7 repelling beads joined by 11 springs

Classical beads a to g move in three dimensions. Each of the springs ab, af, bc, bf, bg, cd, ce, cg, de, ef, fg has the energy r²/2, and each of the 21 pairs of beads adds 1/r², r being their distance. Springs can cross. Enclose the lowest energy E₀.

Bounds are rounded outwards (lower ones down, upper ones up), the best c down, and energies in other dimensions up. Gaps come from the printed bounds.

For any w > 0, 1/r² ≥ m(w) − wr²/2 with m = √(2w), and equality at w = 2/r⁴. Giving each pair a weight w leaves Σ m(w) plus a quadratic form in the positions, with the matrix Ω = L − L(w), where L is the springs' graph Laplacian and L(w) that of the weights. So Ω ⪰ 0 proves E₀ ≥ Σ m(w).

Equal weights. The degrees are 2, 4, 4, 2, 3, 4, 3, and det(λ − L) = λ(λ⁶ − 22λ⁵ + 194λ⁴ − 872λ³ + 2088λ² − 2492λ + 1134). Its lowest nonzero root, 1.1551, must cover the eigenvalue 7w of L(w), so w = 0.165 (rounded down) and E₀ ≥ 12.06.

Paths. There are 11, 9, 1 pairs at graph distances D = 1, 2, 3. Try w = c/D⁴. By Cauchy–Schwarz a pair's r² is at most D times the sum of r² along a shortest path, so it loads each spring there by c/D³, shared equally among such paths. The eight heaviest loads, divided by c, are
ef: 1 + (10/3)/8 + (1/2)/27 = 1.4352
bc: 1 + (17/6)/8 + (1/2)/27 = 1.3727
cd: 1 + 2/8 + (1/2)/27 = 1.2685
cg: 1 + (11/6)/8 = 1.2292
ab af: 1 + (3/2)/8 + (1/2)/27 = 1.206
ce fg: 1 + (4/3)/8 = 1.1667
de: 1 + 1/8 + (1/2)/27 = 1.1435
bf: 1 + (5/6)/8 = 1.1042
Loads up to 1 keep Ω ⪰ 0, so c ≈ 0.6968. The unrounded c gives m ≈ 1.1805, 0.2951, 0.1312 and E₀ ≥ 15.77. Testing Ω directly allows c = 0.7955, for 16.85.

Free weights. E is convex in the Gram matrix of the beads, so its minimum in 6 dimensions is easy to find, and its unrounded distances give the best w, here rounded down.
pairs | D | r | w | m
ab | 1 | 1.266 | 0.778 | 1.24740
af | 1 | 1.272 | 0.765 | 1.23693
bc | 1 | 1.356 | 0.591 | 1.08720
bf | 1 | 1.193 | 0.987 | 1.40499
bg | 1 | 1.180 | 1.03 | 1.43527
cd | 1 | 1.275 | 0.756 | 1.22963
ce | 1 | 1.249 | 0.822 | 1.28219
cg | 1 | 1.270 | 0.767 | 1.23855
de | 1 | 1.238 | 0.852 | 1.30537
ef | 1 | 1.389 | 0.537 | 1.03634
fg | 1 | 1.300 | 0.701 | 1.18406
ac | 2 | 2.453 | 0.0551 | 0.33196
ae | 2 | 2.481 | 0.0527 | 0.32465
ag | 2 | 2.045 | 0.114 | 0.47749
bd | 2 | 2.527 | 0.049 | 0.31305
be | 2 | 1.945 | 0.139 | 0.52726
cf | 2 | 1.642 | 0.275 | 0.74162
df | 2 | 2.457 | 0.0548 | 0.33106
dg | 2 | 2.403 | 0.0599 | 0.34612
eg | 2 | 1.877 | 0.161 | 0.56745
ad | 3 | 3.424 | 0.0145 | 0.17029
Ω has the diagonal 0.221, 0.426, 0.734, 0.214, 0.436, 0.68, 0.167, and exact elimination finds only the positive pivots 0.221, 0.203, 0.103, 0.01, 0.004, 0.002. So E₀ ≥ 17.8188. Weights of 14 digits (<0.01 s) give 17.825777, and with the best of 150 descents in 3D,
17.825777 ≤ E₀ ≤ 17.825778.

Relative to the upper bound, the gap is 32% with equal weights, 12% with paths, 5.5% with the best c and under 0.0001% with free weights. The relaxed optimum spans 3 dimensions (numerically), with Σx² = 7.73, 1.92, 0.941 along its principal axes. The best energies found in 1D (24.4215) and in 2D (18.2830) obey the same bound.